Choosing among the T1 and T2′ conditions

Example 1: hydrogen sulfide, in 6-31+G

Hydrogen sulfide (H₂S, SMILES S). Its nuclei are fixed at these points, in Å:
S 0 0 0.102
H2 0 −0.957 −0.817
H3 0 0.957 −0.817
We keep 8 electrons in 16 localized RHF/6-31+G orbitals, and freeze 10 core electrons. Filled in Hartree–Fock: 1 = sp(S), 2 = px(S), 3 = σ(S–H2), 4 = σ(S–H3). Empty: 5 = σ*(S–H2), 6 = σ*(S–H3). Outer (empty, and beyond the valence shells): 7–14 = s, s′, px, py, pz, px′, py′, pz′ on S; 15 = s on H2; 16 = s on H3.

H is the Hamiltonian in these orbitals, defined by its integrals rounded to doubles, and E₀ is its lowest singlet energy, in this finite basis and not the continuum. Energies are in millihartree, measured from the Hartree–Fock energy, rounded to −398.62711 hartree. Hartree–Fock means the solution that our iterations reach, which need not be the lowest. Bounds are proved, rounding errors included, and other numbers are only computed. The bounds are rounded outwards, and the windows between them come from the printed numbers. A solve can stop short of its optimum, usually by under 0.1 millihartree, so two solves of the same program can differ slightly.

A lower bound L comes from a semidefinite program that writes H − L as a sum of squares, plus terms that vanish at this electron number and spin. The P, Q and G conditions supply the squares O†O in which O is a sum of terms a_p a_q (P), of terms a†_p a†_q (Q), or of terms a†_p a_q and a constant (G). The T2′ condition supplies (C + u)†(C + u) + (C + v)(C + v)†, whose three-body parts cancel. Here C is a sum of cubic terms a†_p a_q a_r, and u and v are sums of single annihilators. The T1 condition supplies C†C + CC† with C a sum of terms a_p a_q a_r. For a singlet, T1 and T2′ each split by the spin of C, into a doublet and a quartet part. The quartet part of T2′ has no u or v, so it is plain T2. The dual program minimizes the energy over one- and two-electron density matrices that give the vanishing terms a zero mean and no allowed square a negative one. No real state need have these relaxed density matrices. A square's mean is a quadratic form in its coefficients, so each condition says that this form's matrix has no negative eigenvalue. To write it, we normal-order the terms with respect to Hartree–Fock, and count distinct products of spin-orbital operators as orthonormal.

An upper bound comes from a trial state, for which we try two or more choices of orbitals and starting point, suggested by a rough solve with the whole T2′ doublet, and keep the most promising. Apart from the bound, we compute the state's second-order perturbation correction, from a random sample of its terms if there are too many to sum.

A selected-CI trial state of about 33,000 determinants in natural orbitals gives E₀ ≤ −74.90, and second-order perturbation theory would lower its energy by 0.01. P, Q and G give E₀ ≥ −88.68, so the window between the bounds is 13.78 wide.

P, Q, G and the whole T2′ doublet give E₀ ≥ −75.13, a window of 0.23. All of T1 and the T2 quartet add less than 0.01 to that.

In full, the cubic conditions have 1360 rows (T1 doublet), 560 rows (T1 quartet), 4096 rows (T2′ doublet) and 1920 rows (T2 quartet), one for each independent cubic term. We now start again without them, and add only some at a time, chosen by where their three orbital indices lie. Each round tries several additions, and keeps the one that gains most per new row. We stop after nine rounds, or sooner if we have fewer than four additions to try, or if what is left to gain is under 3% of the rise from our first bound to the whole T2′ doublet's. The sets of orbitals are these.
set | what it holds | orbitals
occupied | the filled orbitals | 1–4
valence | the valence orbitals | 1–6
empty | the empty orbitals | 5–16
correlated | the orbitals whose occupation changes most in the trial state | 3–6

Before trying a change, we find the lowest and the fifth-lowest eigenvalue of the enlarged matrix at the present relaxed density matrices, in thousandths. A negative eigenvalue is a violation, and any above −0.05 is shown as 0.

For each cubic condition we consider all its rows, those with a repeated index, and those with at least one, two or three indices in each set. A round's candidates are the ones that would add at least 20 rows and at least 25% to our cubic rows, with only one of each size for each condition. If there are more than nine, we make a quick estimate of the lowest eigenvalue with each, and try the six with the lowest ratio of that to √(new rows), and three others at random.

Round 1. We try 9 of the 42 candidates.
addition | new rows | lowest eigenvalue | fifth
(a) T1 doublet, all three indices in the valence set | 70 | −4.3 | −0.9
(b) T1 doublet, at least two indices in the valence set | 430 | −5.8 | −3.1
(c) T1 doublet, all three indices in the empty set | 572 | 0 | 0
(d) T1 quartet, all three indices in the valence set | 20 | −1.7 | 0
(e) T1 quartet, in full | 560 | −2.0 | −1.3
(f) T2′ doublet, all three indices in the correlated set | 64 | −2.3 | −0.8
(g) T2′ doublet, all three indices in the valence set | 216 | −7.0 | −4.2
(h) T2 quartet, all three indices in the valence set | 90 | −3.0 | −1.3
(i) T2 quartet, a repeated index | 240 | −0.9 | −0.3
Gains (here and below, from the unrounded bounds), largest first: (b) 3.0, (g) 2.0, (e) 1.3, (h) 0.73, (a) 0.52, (f) 0.15, (d) 0.11, (i) 0.11, (c) 0.00.
We add (g), which gives E₀ ≥ −86.68, a window of 11.78.

Round 2, with 216 rows of T2′ doublet. We try 9 of the 36 candidates.
addition | new rows | lowest eigenvalue | fifth
(a) T1 doublet, at least two indices in the valence set | 430 | −2.0 | −1.4
(b) T2′ doublet, at least two indices in the correlated set | 480 | −3.8 | −2.2
(c) T2′ doublet, at least one index in the correlated set | 2160 | −7.2 | −4.8
(d) T2′ doublet, at least two indices in the valence set | 1080 | −5.9 | −4.1
(e) T2′ doublet, at least one index in the valence set | 2880 | −8.9 | −5.4
(f) T2′ doublet, at least two indices in the empty set | 3400 | −8.7 | −4.7
(g) T2′ doublet, a repeated index | 640 | −3.7 | −2.2
(h) T2 quartet, all three indices in the empty set | 792 | −0.7 | −0.3
(i) T2 quartet, a repeated index | 240 | −0.5 | −0.1
Gains, largest first: (e) 11.5, (f) 10.5, (d) 9.2, (c) 9.2, (g) 4.3, (b) 3.1, (a) 1.3, (h) 0.13, (i) 0.03.
We add (d), which gives E₀ ≥ −77.48, a window of 2.58.

Round 3, with 1296 rows of T2′ doublet. We try 9 of the 24 candidates.
addition | new rows | lowest eigenvalue | fifth
(a) T1 doublet, at least one index in the empty set | 1340 | −0.6 | −0.3
(b) T1 quartet, at least one index in the valence set | 440 | −0.4 | −0.1
(c) T1 quartet, at least one index in the empty set | 556 | −0.5 | −0.2
(d) T1 quartet, in full | 560 | −0.5 | −0.2
(e) T2′ doublet, at least one index in the correlated set | 1200 | −1.4 | −0.8
(f) T2′ doublet, at least one index in the valence set | 1800 | −2.0 | −1.1
(g) T2′ doublet, all three indices in the empty set | 1600 | −1.2 | −0.5
(h) T2′ doublet, in full | 2800 | −2.1 | −1.1
(i) T2′ doublet, a repeated index | 460 | −0.8 | −0.4
Gains, largest first: (h) 2.4, (f) 2.3, (e) 1.5, (i) 1.2, (g) 1.2, (a) 0.32, (d) 0.07, (c) 0.06, (b) 0.05.
We add (i), which gives E₀ ≥ −76.33, a window of 1.43.

Round 4, with 1756 rows of T2′ doublet. We try 9 of the 21 candidates.
addition | new rows | lowest eigenvalue | fifth
(a) T1 quartet, at least one index in the valence set | 440 | −0.1 | 0
(b) T1 quartet, at least two indices in the empty set | 484 | 0 | 0
(c) T1 quartet, at least one index in the empty set | 556 | −0.2 | −0.1
(d) T1 quartet, in full | 560 | −0.2 | −0.1
(e) T2′ doublet, at least one index in the correlated set | 1080 | −0.6 | −0.3
(f) T2′ doublet, at least one index in the valence set | 1620 | −1.1 | −0.4
(g) T2′ doublet, all three indices in the empty set | 1260 | −0.5 | −0.1
(h) T2′ doublet, in full | 2340 | −1.2 | −0.5
(i) T2 quartet, at least two indices in the valence set | 600 | 0 | 0
Gains, largest first: (f) 1.2, (h) 1.2, (e) 0.64, (g) 0.39, (c) 0.01, (d) 0.01, (a) 0.00, (b) 0.00, (i) 0.00.
We add (f), which gives E₀ ≥ −75.15, a window of 0.25.

Example 2: disulfane with its S1–S2 bond stretched to 5.30 Å, in 6-31G

The definitions and methods carry over from above, with every symbol now referring to this example.

Disulfane (H₂S₂, SMILES SS, with its heavy atoms numbered from the left), with its S1–S2 bond stretched from 2.04 to 5.30 Å. Its nuclei are fixed at these points, in Å:
S1 0.182 2.644 0.052
S2 −0.182 −2.644 0.052
H3 −0.788 2.901 −0.836
H4 0.788 −2.901 −0.836
We keep 14 electrons in 20 localized RHF/6-31G orbitals, and freeze 20 core electrons. Filled in Hartree–Fock: 1 = s(S1), 2 = p(S1), 3 = σ(S1–S2), 4 = σ(S1–H3), 5 = s(S2), 6 = p(S2), 7 = σ(S2–H4). Empty: 8 = σ*(S1–S2), 9 = σ*(S1–H3), 10 = σ*(S2–H4). Outer (empty, and beyond the valence shells): 11–14 = s, px, py, pz on S1; 15–18 = s, px, py, pz on S2; 19 = s on H3; 20 = s on H4.

Energies are in millihartree, measured from the Hartree–Fock energy, rounded to −795.90533 hartree.

A selected-CI trial state of about 500,000 determinants in atom-centred orbitals gives E₀ ≤ −273.6, and second-order perturbation theory would lower its energy by 0.09. P and G alone give E₀ ≥ −389.7, so the window between the bounds is 116.1 wide.

P, Q, G and the whole T2′ doublet give E₀ ≥ −276.9, a window of 3.3. With all of T1 and the T2 quartet as well, E₀ ≥ −275.7, a window of 2.1.

In full, the cubic conditions have 2660 rows (T1 doublet), 1140 rows (T1 quartet), 8000 rows (T2′ doublet) and 3800 rows (T2 quartet), one for each independent cubic term. The sets of orbitals are these.
set | what it holds | orbitals
occupied | the filled orbitals | 1–7
S2 | the orbitals that involve S2 | 3, 5–8, 10, 15–18
empty | the empty orbitals | 8–20
correlated | the orbitals whose occupation changes most in the trial state | 2–4, 7–10

We also try Q in every round until we add it.

Round 1. We try Q and 9 of the 43 candidates.
addition | new rows | lowest eigenvalue | fifth
(a) Q, in full | 400 | −191.5 | −112.9
(b) T1 doublet, all three indices in the correlated set | 112 | −142.0 | −112.8
(c) T1 doublet, at least one index in the correlated set | 1932 | −186.3 | −147.4
(d) T1 doublet, all three indices in the S2 set | 330 | −187.9 | −176.6
(e) T1 doublet, all three indices in the empty set | 728 | 0 | 0
(f) T1 doublet, a repeated index | 380 | −187.9 | −187.2
(g) T1 quartet, all three indices in the correlated set | 35 | −78.2 | −0.3
(h) T1 quartet, all three indices in the S2 set | 120 | −86.3 | −78.6
(i) T2′ doublet, all three indices in the correlated set | 343 | −165.2 | −123.3
(j) T2′ doublet, at least one index in the correlated set | 5803 | −224.9 | −186.7
Gains (here and below, from the unrounded bounds), largest first: (j) 102, (a) 79.8, (c) 78.6, (d) 52.9, (f) 32.4, (i) 28.5, (b) 27.1, (h) 10.8, (g) 2.7, (e) 0.01.
We add (b), which gives E₀ ≥ −362.6, a window of 89.0.

Round 2, with 112 rows of T1 doublet. We try Q and 9 of the 45 candidates.
addition | new rows | lowest eigenvalue | fifth
(a) Q, in full | 400 | −289.7 | −28.8
(b) T1 doublet, at least two indices in the occupied set | 681 | −273.8 | −163.9
(c) T1 doublet, all three indices in the S2 set | 310 | −288.1 | −273.8
(d) T1 doublet, at least two indices in the S2 set | 1262 | −289.5 | −287.9
(e) T1 doublet, a repeated index | 338 | −274.7 | −241.7
(f) T1 doublet, in full | 2548 | −289.6 | −289.0
(g) T2′ doublet, all three indices in the S2 set | 1000 | −330.3 | −128.3
(h) T2′ doublet, at least two indices in the S2 set | 4000 | −333.1 | −287.0
(i) T2′ doublet, a repeated index | 1160 | −309.4 | −231.4
(j) T2 quartet, in full | 3800 | −135.6 | −55.5
Gains, largest first: (f) 64.1, (h) 53.8, (a) 52.7, (g) 46.1, (i) 41.6, (d) 40.8, (c) 38.1, (e) 34.5, (b) 32.3, (j) 30.0.
We add (a), which gives E₀ ≥ −309.9, a window of 36.3.

Round 3, with 112 rows of T1 doublet and 400 rows of Q. We try 9 of the 45 candidates.
addition | new rows | lowest eigenvalue | fifth
(a) T1 doublet, all three indices in the S2 set | 310 | −5.2 | −3.8
(b) T1 doublet, a repeated index | 338 | −2.9 | −2.2
(c) T1 quartet, all three indices in the S2 set | 120 | −3.6 | −0.5
(d) T2′ doublet, all three indices in the correlated set | 343 | −5.9 | −3.1
(e) T2′ doublet, at least one index in the correlated set | 5803 | −21.5 | −15.7
(f) T2′ doublet, all three indices in the S2 set | 1000 | −15.4 | −8.4
(g) T2′ doublet, at least two indices in the empty set | 5746 | −13.4 | −6.7
(h) T2′ doublet, a repeated index | 1160 | −12.4 | −6.0
(i) T2 quartet, at least two indices in the correlated set | 1057 | −4.3 | −3.2
Gains, largest first: (e) 24.4, (f) 13.8, (g) 13.1, (h) 6.4, (a) 4.2, (i) 2.4, (b) 1.4, (d) 0.62, (c) 0.10.
We add (f), which gives E₀ ≥ −296.1, a window of 22.5.

Round 4, with 112 rows of T1 doublet, 400 rows of Q and 1000 rows of T2′ doublet. We try 9 of the 40 candidates.
addition | new rows | lowest eigenvalue | fifth
(a) T2′ doublet, all three indices in the correlated set | 279 | −6.2 | −3.0
(b) T2′ doublet, at least two indices in the correlated set | 1902 | −11.8 | −7.6
(c) T2′ doublet, at least one index in the correlated set | 5019 | −21.3 | −11.7
(d) T2′ doublet, at least one index in the empty set | 6721 | −20.5 | −11.1
(e) T2′ doublet, a repeated index | 880 | −11.1 | −5.1
(f) T2′ doublet, in full | 7000 | −23.9 | −13.5
(g) T2 quartet, all three indices in the S2 set | 450 | 0 | 0
(h) T2 quartet, at least one index in the empty set | 3653 | −5.5 | −4.4
(i) T2 quartet, in full | 3800 | −6.1 | −4.9
Gains, largest first: (f) 19.2, (d) 17.5, (c) 16.6, (b) 6.6, (i) 5.9, (h) 5.5, (e) 4.8, (a) 0.46, (g) 0.01.
We add (e), which gives E₀ ≥ −291.3, a window of 17.7.

Round 5, with 112 rows of T1 doublet, 400 rows of Q and 1880 rows of T2′ doublet. We try 9 of the 32 candidates.
addition | new rows | lowest eigenvalue | fifth
(a) T1 doublet, at least two indices in the correlated set | 637 | −4.4 | −1.7
(b) T2′ doublet, at least two indices in the correlated set | 1608 | −8.0 | −5.8
(c) T2′ doublet, at least one index in the correlated set | 4524 | −13.5 | −8.0
(d) T2′ doublet, at least two indices in the S2 set | 2700 | −5.2 | −1.7
(e) T2′ doublet, at least two indices in the empty set | 4512 | −10.8 | −4.6
(f) T2′ doublet, at least one index in the empty set | 5934 | −13.7 | −8.0
(g) T2′ doublet, in full | 6120 | −13.8 | −8.2
(h) T2 quartet, at least two indices in the S2 set | 1900 | −2.9 | −0.3
(i) T2 quartet, in full | 3800 | −5.7 | −3.0
Gains, largest first: (g) 14.4, (f) 14.2, (c) 13.9, (e) 9.1, (b) 7.7, (i) 3.2, (d) 2.5, (a) 0.50, (h) 0.02.
We add (b), which gives E₀ ≥ −283.6, a window of 10.0.

Round 6, with 112 rows of T1 doublet, 400 rows of Q and 3488 rows of T2′ doublet. We try 9 of the 26 candidates.
addition | new rows | lowest eigenvalue | fifth
(a) T1 doublet, at least one index in the occupied set | 1828 | −3.7 | −2.7
(b) T1 doublet, at least two indices in the S2 set | 1262 | −3.4 | −2.0
(c) T1 doublet, at least two indices in the empty set | 1867 | −0.7 | 0
(d) T1 doublet, at least one index in the empty set | 2456 | −4.0 | −2.9
(e) T1 doublet, at least one index in the correlated set | 1820 | −4.0 | −2.9
(f) T1 quartet, at least one index in the S2 set | 1020 | −2.5 | −1.3
(g) T1 quartet, at least one index in the empty set | 1105 | −2.5 | −1.3
(h) T2′ doublet, at least one index in the occupied set | 3078 | −4.3 | −2.3
(i) T2′ doublet, at least one index in the correlated set | 2916 | −4.5 | −2.2
Gains, largest first: (i) 6.3, (h) 6.2, (d) 2.4, (a) 1.3, (e) 1.3, (b) 0.78, (g) 0.07, (c) 0.06, (f) 0.06.
We add (i), which gives E₀ ≥ −277.3, a window of 3.7.

Example 3: the molecule H₃NOS (SMILES ONS) with its N–O–H4 angle at 100°, in the valence orbitals of 6-31G

The definitions and methods carry over from above, with every symbol now referring to this example.

The molecule H₃NOS (SMILES ONS), with its N–O–H4 angle set to 100°. Its nuclei are fixed at these points, in Å:
O −0.198 0.432 1.528
N 0.176 −0.515 0.563
S 0.036 0.026 −1.059
H4 −1.114 0.602 1.252
H5 −0.398 −1.351 0.674
H6 1.289 0.481 −1.146
We keep 20 electrons in 15 localized RHF/6-31G valence orbitals, freeze 14 core electrons and leave out everything beyond the span of the intrinsic atomic orbitals (built on a minimal ANO-RCC basis). Filled in Hartree–Fock: 1 = sp(O), 2 = p(O), 3 = σ(O–N), 4 = σ(O–H4), 5 = sp(N), 6 = σ(N–S), 7 = σ(N–H5), 8 = sp(S), 9 = p(S), 10 = σ(S–H6). Empty: 11 = σ*(O–N), 12 = σ*(O–H4), 13 = σ*(N–S), 14 = σ*(N–H5), 15 = σ*(S–H6).

Energies are in millihartree, measured from the Hartree–Fock energy, rounded to −528.35233 hartree.

A selected-CI trial state of about 400,000 determinants in localized orbitals gives E₀ ≤ −140.0, and second-order perturbation theory would lower its energy by 0.01. P, Q and G give E₀ ≥ −165.8, so the window between the bounds is 25.8 wide.

P, Q, G and the whole T2′ doublet give E₀ ≥ −141.0, a window of 1.0. All of T1 and the T2 quartet add less than 0.1 to that.

In full, the cubic conditions have 1120 rows (T1 doublet), 455 rows (T1 quartet), 3375 rows (T2′ doublet) and 1575 rows (T2 quartet), one for each independent cubic term. The sets of orbitals are these.
set | what it holds | orbitals
occupied | the filled orbitals | 1–10
empty | the empty orbitals | 11–15
O | the orbitals that involve O | 1–4, 11, 12
correlated | the orbitals whose occupation changes most in the trial state | 3, 11, 13

Round 1. We try 9 of the 51 candidates.
addition | new rows | lowest eigenvalue | fifth
(a) T1 quartet, all three indices in the O set | 20 | 0 | 0
(b) T2′ doublet, at least two indices in the empty set | 875 | −13.6 | −8.4
(c) T2′ doublet, at least one index in the empty set | 2375 | −21.6 | −14.8
(d) T2′ doublet, all three indices in the O set | 216 | −5.7 | −3.7
(e) T2′ doublet, at least one index in the correlated set | 1647 | −18.1 | −11.5
(f) T2′ doublet, a repeated index | 645 | −9.1 | −6.4
(g) T2′ doublet, in full | 3375 | −22.0 | −16.9
(h) T2 quartet, at least one index in the correlated set | 783 | −6.7 | −5.5
(i) T2 quartet, a repeated index | 210 | −2.1 | −1.1
Gains (here and below, from the unrounded bounds), largest first: (g) 24.9, (c) 24.2, (e) 15.5, (b) 15.4, (h) 6.9, (f) 6.1, (d) 1.6, (i) 0.42, (a) 0.01.
We add (b), which gives E₀ ≥ −150.4, a window of 10.4.

Round 2, with 875 rows of T2′ doublet. We try 9 of the 31 candidates.
addition | new rows | lowest eigenvalue | fifth
(a) T1 doublet, all three indices in the occupied set | 330 | 0 | 0
(b) T1 doublet, at least one index in the correlated set | 548 | −1.9 | −0.7
(c) T1 quartet, at least one index in the occupied set | 445 | −1.7 | −1.0
(d) T2′ doublet, in full | 2500 | −7.3 | −4.5
(e) T2′ doublet, at least one index in the empty set | 1500 | −5.8 | −3.4
(f) T2′ doublet, at least two indices in the O set | 880 | −3.0 | −2.2
(g) T2′ doublet, at least one index in the O set | 1960 | −5.8 | −3.5
(h) T2′ doublet, at least one index in the correlated set | 1042 | −5.7 | −3.4
(i) T2′ doublet, a repeated index | 430 | −2.7 | −1.8
Gains, largest first: (d) 9.4, (e) 8.8, (h) 6.1, (g) 5.9, (i) 4.9, (f) 3.8, (b) 0.33, (c) 0.29, (a) 0.00.
We add (i), which gives E₀ ≥ −145.5, a window of 5.5.

Round 3, with 1305 rows of T2′ doublet. We try 9 of the 28 candidates.
addition | new rows | lowest eigenvalue | fifth
(a) T1 quartet, at least one index in the empty set | 335 | −0.8 | −0.1
(b) T2′ doublet, all three indices in the occupied set | 720 | −0.8 | −0.5
(c) T2′ doublet, in full | 2070 | −3.5 | −2.3
(d) T2′ doublet, at least one index in the empty set | 1350 | −2.8 | −2.0
(e) T2′ doublet, at least two indices in the O set | 708 | −1.4 | −0.8
(f) T2′ doublet, at least one index in the O set | 1680 | −2.6 | −1.8
(g) T2′ doublet, at least one index in the correlated set | 918 | −2.7 | −1.6
(h) T2 quartet, all three indices in the occupied set | 450 | 0 | 0
(i) T2 quartet, at least two indices in the occupied set | 1175 | −0.4 | −0.2
Gains, largest first: (c) 4.5, (d) 4.3, (g) 3.2, (f) 3.1, (e) 1.7, (b) 1.0, (i) 0.06, (a) 0.03, (h) 0.00.
We add (g), which gives E₀ ≥ −142.3, a window of 2.3.

Round 4, with 2223 rows of T2′ doublet. We try 9 of the 14 candidates.
addition | new rows | lowest eigenvalue | fifth
(a) T1 doublet, at least one index in the occupied set | 1080 | −0.2 | −0.1
(b) T1 doublet, at least one index in the empty set | 790 | 0 | 0
(c) T1 doublet, at least one index in the O set | 880 | −0.1 | 0
(d) T1 doublet, in full | 1120 | −0.2 | −0.1
(e) T2′ doublet, in full | 1152 | −1.3 | −0.9
(f) T2′ doublet, at least one index in the empty set | 648 | −0.9 | −0.6
(g) T2′ doublet, at least one index in the O set | 852 | −0.6 | −0.4
(h) T2 quartet, at least one index in the empty set | 1125 | −0.1 | 0
(i) T2 quartet, in full | 1575 | −0.1 | −0.1
Gains, largest first: (e) 1.4, (f) 1.3, (g) 0.52, (a) 0.01, (d) 0.01, (b) 0.00, (c) 0.00, (h) 0.00, (i) 0.00.
We add (f), which gives E₀ ≥ −141.0, a window of 1.0.